A one-dimensional cluster A₂B₂C with contact forces

The real line holds two bosons A of mass 1, two bosons B of mass 2 and one particle C of mass 3. H = Σpᵢ²/2mᵢ + Σgᵢⱼδ(xᵢ − xⱼ) over ten pairs (ħ = 1), where g(AA) = −2, g(AB) = −1, g(AC) = −4, g(BB) = −3 and g(BC) = 1. Is A₂B₂C stable, and where is the bottom E of its spectrum?

Decimal bounds, including those on the margin of stability, are rounded outwards (lower ones down, upper ones up). Percentages come from the printed bounds.

A pair of reduced mass μ has the cusp exp(−κ|x|), with κ = −μg: κ(AA) = 2 × 1/2 = 1, κ(AB) = 1 × 2/3 = 2/3, κ(AC) = 4 × 3/4 = 3, κ(BB) = 3 × 1 = 3 and κ(BC) = −1 × 6/5 = −6/5. So A₂ is bound at −½ × 1 × 2 = −1, AB is bound at −½ × 2/3 × 1 = −1/3, AC is bound at −½ × 3 × 4 = −6 and B₂ is bound at −½ × 3 × 3 = −9/2.

Hall–Post: the internal kinetic energy is the sum of the pairs' relative ones with weights (mᵢ + mⱼ)/9, and each weight divides that pair's energy. Dropping the BC repulsion leaves E ≥ −1/(2/9) − 4 × (1/3)/(1/3) − 2 × 6/(4/9) − (9/2)/(4/9) = −365/8 = −45.6250.

Barta: E is at least the least Hψ/ψ of any positive ψ. The product ψ of the ten cusps cancels every δ, and decays in each gap at the rate a = Σκ of the pairs spanning it. With vᵢ = −∂ᵢ ln ψ/mᵢ, the 16 orderings up to reflection have
ordering | a | v | Hψ/ψ = −Σ½mv² | probability, rounded to sum to 1
AABBC | 16/3, 26/3, 137/15, 18/5 | −16/3, −10/3, −7/30, 83/30, 6/5 | −4447/150 | 0.0028
AABCB | 16/3, 26/3, 137/15, 47/15 | −16/3, −10/3, −7/30, 2, 47/30 | −4243/150 | 0.0032
AACBB | 16/3, 26/3, 4/15, 47/15 | −16/3, −10/3, 14/5, −43/30, 47/30 | −5407/150 | 0.1099
ABABC | 16/3, 107/15, 137/15, 18/5 | −16/3, −9/10, −2, 83/30, 6/5 | −4027/150 | 0.0034
ABACB | 16/3, 107/15, 137/15, 47/15 | −16/3, −9/10, −2, 2, 47/30 | −3823/150 | 0.0039
ABBAC | 16/3, 107/15, 44/15, 18/5 | −16/3, −9/10, 21/10, −2/3, 6/5 | −9821/450 | 0.0106
ABBCA | 16/3, 107/15, 44/15, 16/3 | −16/3, −9/10, 21/10, −4/5, 16/3 | −15581/450 | 0.0071
ABCAB | 16/3, 107/15, 107/15, 47/15 | −16/3, −9/10, 0, 4, 47/30 | −3823/150 | 0.0050
ABCBA | 16/3, 107/15, 107/15, 16/3 | −16/3, −9/10, 0, 9/10, 16/3 | −13529/450 | 0.0015
ACABB | 16/3, 44/15, 4/15, 47/15 | −16/3, 4/5, 8/3, −43/30, 47/30 | −3487/150 | 0.3247
ACBAB | 16/3, 44/15, 107/15, 47/15 | −16/3, 4/5, −21/10, 4, 47/30 | −4507/150 | 0.0121
BAABC | 47/15, 107/15, 137/15, 18/5 | −47/30, −4, −2, 83/30, 6/5 | −10021/450 | 0.0058
BAACB | 47/15, 107/15, 137/15, 47/15 | −47/30, −4, −2, 2, 47/30 | −9409/450 | 0.0066
BABAC | 47/15, 107/15, 44/15, 18/5 | −47/30, −4, 21/10, −2/3, 6/5 | −2587/150 | 0.0180
BACAB | 47/15, 107/15, 107/15, 47/15 | −47/30, −4, 0, 4, 47/30 | −9409/450 | 0.0043
BBAAC | 47/15, 4/15, 44/15, 18/5 | −47/30, 43/30, −8/3, −2/3, 6/5 | −1567/150 | 0.4811
The least value, in AACBB, proves E ≥ −5407/150 ≥ −36.0467. The probabilities go as 1/Πa, halved for ABCBA and BACAB with no separate mirror image, and averaging with their unrounded values gives E ≤ −18.5812.

The v need not be a gradient. Squaring ∂ᵢ + mᵢvᵢ proves E ≥ −max Σ½mv² whenever the separation speeds of two neighbours, before and after their exchange, add up to at least −2g: 4 for AA, 2 for AB, 8 for AC, 6 for BB and −2 for BC. The optimum rounds to this, with v reversed and negated in mirror images.
ordering | v | Σ½mv²
AABBC | −4.7, −2.7, −0.22, 2.78, 0.77 | 23.35615
AABCB | −5.07, −3.07, 0.3, 1.51, 1.52 | 23.38545
AACBB | −4.46, −2.46, 1.96, −1.25, 1.75 | 23.359
ABABC | −4.61, −1.23, −1.71, 2.88, 1.01 | 23.42555
ABACB | −4.88, −0.91, −2.28, 1.84, 1.71 | 23.337
ABBAC | −4.87, −1.54, 1.46, −1.13, 2.06 | 23.3655
ABBCA | −4.25, −0.93, 2.07, −0.71, 4.1 | 23.3422
ABCAB | −4.95, −0.96, −0.15, 3.73, 1.8 | 23.40305
ABCBA | −4.71, −0.78, 0, 0.78, 4.71 | 23.4009
ACABB | −4.93, −0.59, 2.99, −0.57, 2.43 | 23.37445
ACBAB | −4.15, 0.52, −2.29, 3.27, 1.95 | 23.4099
BAABC | −2.2, −3.58, −1.58, 2.93, 1.24 | 23.3877
BAACB | −1.98, −3.95, −1.95, 2.09, 1.78 | 23.34345
BABAC | −2.43, −3.76, 1.45, −1.06, 2.27 | 23.36735
BACAB | −1.97, −3.96, 0, 3.96, 1.97 | 23.4434
BBAAC | −2.66, 0.34, −2.87, −0.87, 2.79 | 23.36425
In ACABB, for instance, AC has 4.34 + 3.66 = 8 with CAABB, CA has 3.58 + 4.42 = 8 with AACBB, AB has −3.56 + 5.56 = 2 with ACBAB and BB has 2 × 3 = 6. Hence E ≥ −23.4434.

For an upper bound, let the rate in a gap depend freely on the two groups that it separates: a = 4.9 for A–AB₂C, 4.1 for B–A₂BC, 6.1 for C–A₂B₂, 7.8 for A₂–B₂C, 7.8 for AB–ABC, 5.1 for AC–AB₂, 2.3 for B₂–A₂C and 9.8 for BC–A₂B.
ordering | probability, rounded to sum to 1 | v | Σ½mv² | contacts Σga
AABBC | 0.0222 | −4.9, −2.9, −1, 1.85, 61/30 | 26.83 | −9.8 − 7.8 − 29.4 + 6.1 = −40.9
AABCB | 0.0331 | −4.9, −2.9, −1, 1.9, 2.05 | 26.83 | −9.8 − 7.8 + 9.8 + 4.1 = −3.7
AACBB | 0.1408 | −4.9, −2.9, 11/6, −0.9, 2.05 | 26.26 | −9.8 − 31.2 + 2.3 − 12.3 = −51
ABABC | 0.0222 | −4.9, −1.45, −2, 1.85, 61/30 | 25.73 | −4.9 − 7.8 − 9.8 + 6.1 = −16.4
ABACB | 0.0331 | −4.9, −1.45, −2, 1.9, 2.05 | 25.73 | −4.9 − 7.8 − 39.2 + 4.1 = −47.8
ABBAC | 0.0427 | −4.9, −1.45, 1.35, −1, 61/30 | 22.63 | −4.9 − 23.4 − 5.1 − 24.4 = −57.8
ABBCA | 0.0532 | −4.9, −1.45, 1.35, 1/15, 4.9 | 27.94 | −4.9 − 23.4 + 5.1 − 19.6 = −42.8
ABCAB | 0.0415 | −4.9, −1.45, 0, 3.7, 2.05 | 25.16 | −4.9 + 7.8 − 31.2 − 4.1 = −32.4
ABCBA | 0.0174 | −4.9, −1.45, 0, 1.45, 4.9 | 28.22 | −4.9 + 7.8 + 7.8 − 4.9 = 5.8
ACABB | 0.2154 | −4.9, −1/15, 2.8, −0.9, 2.05 | 20.94 | −19.6 − 20.4 − 2.3 − 12.3 = −54.6
ACBAB | 0.0635 | −4.9, −1/15, −1.35, 3.7, 2.05 | 24.88 | −19.6 + 5.1 − 7.8 − 4.1 = −26.4
BAABC | 0.0266 | −2.05, −3.7, −2, 1.85, 61/30 | 22.67 | −4.1 − 15.6 − 9.8 + 6.1 = −23.4
BAACB | 0.0395 | −2.05, −3.7, −2, 1.9, 2.05 | 22.67 | −4.1 − 15.6 − 39.2 + 4.1 = −54.8
BABAC | 0.0510 | −2.05, −3.7, 1.35, −1, 61/30 | 19.57 | −4.1 − 7.8 − 5.1 − 24.4 = −41.4
BACAB | 0.0248 | −2.05, −3.7, 0, 3.7, 2.05 | 22.10 | −4.1 − 31.2 − 31.2 − 4.1 = −70.6
BBAAC | 0.1730 | −2.05, 0.9, −2.8, −1, 61/30 | 15.63 | −12.3 − 2.3 − 10.2 − 24.4 = −49.2
The unrounded entries give E ≤ −22.3159, and sums of 3, 8 and 24 such functions, with identical particles told apart and then symmetrized, give −22.3717, −22.6055 and −22.6682 (4.0 s).

Against E ≤ −22.6682, relative gaps are 101% for Hall–Post, 59% for Barta and 3.1% for the unrounded v, whose bound is −23.3729 (50 ms). Dropping the BC repulsion lowers that to −26.265. Uncertified, the optimum's multipliers (and the trial state) give probability 0.178 (0.209) to ACABB, 0.173 (0.149) to AACBB and 0.105 (0.145) to BBAAC, the trial state's three likeliest orderings, while ⟨δ⟩ is 2.37 (2.35) for AA, 1.70 (1.51) for AB, 3.41 (3.43) for AC, 3.24 (3.13) for BB and 0.88 (1.20) for BC.

The same bound on the fragments gives thresholds of −41/2 for B₂ + A₂C, at least −16.8520 for B + A₂BC, at least −11.7933 for AC + AB₂, at least −11.5552 for A + AB₂C, at least −9.2420 for C + A₂B₂, at least −6.4968 for AB + ABC, at least −5.5001 for A₂ + B₂C and at least −2.1672 for BC + A₂B. So A₂B₂C is stable, by at least 2.1682 and at most 2.8729, against B₂ + A₂C.